Local energies for the transverse-field Ising model on a star with four arms

The bonds ⟨ij⟩ are 1–2, 1–3, 1–4, 1–5. With Pauli matrices, H = Σ J ZᵢZⱼ − Σ h Xᵢ. Enclose the lowest eigenvalue E₀ for
  (a) J = 1; h = 2 on site 1 and 1 elsewhere
  (b) J = −1; h = 3
  (c) J = 1; h = 4

Bounds are rounded outwards (lower ones down, upper ones up). Percentages come from the rounded numbers as printed.

(a) No off-diagonal element is positive, so by Perron–Frobenius some ground state is nonnegative and has every symmetry. Up to the site permutations (2 3 4 5) and (2 3), and flipping all spins, the amplitudes (with their weights) are ψ₁ on ↑↑↑↑↑ (2), ψ₂ on ↓↑↑↑↑ (2), ψ₃ on ↑↓↑↑↑ (8), ψ₄ on ↓↓↑↑↑ (8), ψ₅ on ↑↓↓↑↑ (12). The weight w counts the configurations that share an amplitude. H is symmetric for the squared norm Σ wψ², and ⟨H⟩ = Σ wψ(Hψ)/Σ wψ². On the amplitudes, H acts as
  (Hψ)₁ = 4ψ₁ − 2ψ₂ − 4ψ₃
  (Hψ)₂ = −2ψ₁ − 4ψ₂ − 4ψ₄
  (Hψ)₃ = −ψ₁ + 2ψ₃ − 2ψ₄ − 3ψ₅
  (Hψ)₄ = −ψ₂ − 2ψ₃ − 2ψ₄ − 3ψ₅
  (Hψ)₅ = −2ψ₃ − 2ψ₄ − 2ψ₅
The row sums are −2, −10, −4, −8, −6, so E₀ ≥ −10 (Gershgorin).

For any positive ψ, the lowest level is a weighted average of the entry-by-entry ratios Hψ/ψ, as the overlap of ψ with that nonnegative ground state shows. So the least ratio is a lower bound (Barta), while ⟨H⟩ is an upper bound. ψ = (2, 5, 2, 3, 2) gives Hψ = (−10, −36, −10, −21, −14), with ratios −5, −7.2, −5, −7, −7. The least gives E₀ ≥ −36/5 = −7.2, and ⟨H⟩ = (−40 − 360 − 160 − 504 − 336)/(8 + 50 + 32 + 72 + 48) = −20/3 ≤ −6.6666.

ψ = (6, 20, 6, 11, 7) gives Hψ = (−40, −136, −37, −75, −48), with ratios of about −6.67, −6.8, −6.17, −6.82, −6.86. The least gives E₀ ≥ −48/7 ≥ −6.8572, and ⟨H⟩ = (−480 − 5440 − 1776 − 6600 − 4032)/(72 + 800 + 288 + 968 + 588) = −4582/679 ≤ −6.7481.

ψ = (25, 86, 24, 47, 30) gives Hψ = (−168, −582, −161, −318, −202), with ratios of about −6.72, −6.77, −6.71, −6.77, −6.73. The least gives E₀ ≥ −291/43 ≥ −6.7675, and ⟨H⟩ = (−8400 − 100104 − 30912 − 119568 − 72720)/(1250 + 14792 + 4608 + 17672 + 10800) ≤ −6.7526.

Hence −6.7675 ≤ E₀ ≤ −6.7526, a gap of 0.54% of the trial energy's depth below the best unsymmetrized configuration (at −4). Numerically (uncertified) E₀ ≈ −6.7527, so the lower bound has over 99% of the slack.

(b) Now
  (Hψ)₁ = −4ψ₁ − 3ψ₂ − 12ψ₃
  (Hψ)₂ = −3ψ₁ + 4ψ₂ − 12ψ₄
  (Hψ)₃ = −3ψ₁ − 2ψ₃ − 3ψ₄ − 9ψ₅
  (Hψ)₄ = −3ψ₂ − 3ψ₃ + 2ψ₄ − 9ψ₅
  (Hψ)₅ = −6ψ₃ − 6ψ₄ − 3ψ₅
The row sums are −19, −11, −17, −13, −15, so E₀ ≥ −19.

ψ = (6, 4, 5, 4, 4) gives Hψ = (−96, −50, −76, −55, −66), with ratios −16, −12.5, −15.2, −13.75, −16.5. The least gives E₀ ≥ −33/2 = −16.5, and ⟨H⟩ = (−1152 − 400 − 3040 − 1760 − 3168)/(72 + 32 + 200 + 128 + 192) = −595/39 ≤ −15.2564.

ψ = (15, 8, 12, 9, 10) gives Hψ = (−228, −121, −186, −132, −156), with ratios of about −15.2, −15.125, −15.5, −14.67, −15.6. The least gives E₀ ≥ −78/5 = −15.6, and ⟨H⟩ = (−6840 − 1936 − 17856 − 9504 − 18720)/(450 + 128 + 1152 + 648 + 1200) ≤ −15.3314.

ψ = (74, 39, 60, 43, 50) gives Hψ = (−1133, −582, −921, −661, −768), with ratios of about −15.31, −14.92, −15.35, −15.37, −15.36. The least gives E₀ ≥ −661/43 ≥ −15.3721, and ⟨H⟩ = (−167684 − 45396 − 442080 − 227384 − 460800)/(10952 + 3042 + 28800 + 14792 + 30000) ≤ −15.3374.

Hence −15.3721 ≤ E₀ ≤ −15.3374, a gap of 0.31% of the trial energy's depth below the best unsymmetrized configuration (at −4). Numerically E₀ ≈ −15.3378, so the lower bound has 99% of the slack.

(c) Now
  (Hψ)₁ = 4ψ₁ − 4ψ₂ − 16ψ₃
  (Hψ)₂ = −4ψ₁ − 4ψ₂ − 16ψ₄
  (Hψ)₃ = −4ψ₁ + 2ψ₃ − 4ψ₄ − 12ψ₅
  (Hψ)₄ = −4ψ₂ − 4ψ₃ − 2ψ₄ − 12ψ₅
  (Hψ)₅ = −8ψ₃ − 8ψ₄ − 4ψ₅
The row sums are −16, −24, −18, −22, −20, so E₀ ≥ −24.

ψ = (4, 6, 4, 5, 4) gives Hψ = (−72, −120, −76, −98, −88), with ratios −18, −20, −19, −19.6, −22. The least gives E₀ ≥ −22, and ⟨H⟩ = (−576 − 1440 − 2432 − 3920 − 4224)/(32 + 72 + 128 + 200 + 192) = −787/39 ≤ −20.1794.

ψ = (12, 19, 13, 16, 14) gives Hψ = (−236, −380, −254, −328, −288), with ratios of about −19.67, −20, −19.54, −20.5, −20.57. The least gives E₀ ≥ −144/7 ≥ −20.5715, and ⟨H⟩ = (−5664 − 14440 − 26416 − 41984 − 48384)/(288 + 722 + 1352 + 2048 + 2352) ≤ −20.2437.

ψ = (51, 84, 56, 72, 63) gives Hψ = (−1028, −1692, −1136, −1460, −1276), with ratios of about −20.16, −20.14, −20.29, −20.28, −20.25. The least gives E₀ ≥ −142/7 ≥ −20.2858, and ⟨H⟩ = (−104856 − 284256 − 508928 − 840960 − 964656)/(5202 + 14112 + 25088 + 41472 + 47628) ≤ −20.2518.

Hence −20.2858 ≤ E₀ ≤ −20.2518, a gap of 0.21% of the trial energy's depth below the best unsymmetrized configuration (at −4). Numerically E₀ ≈ −20.2519, so the lower bound has over 99% of the slack.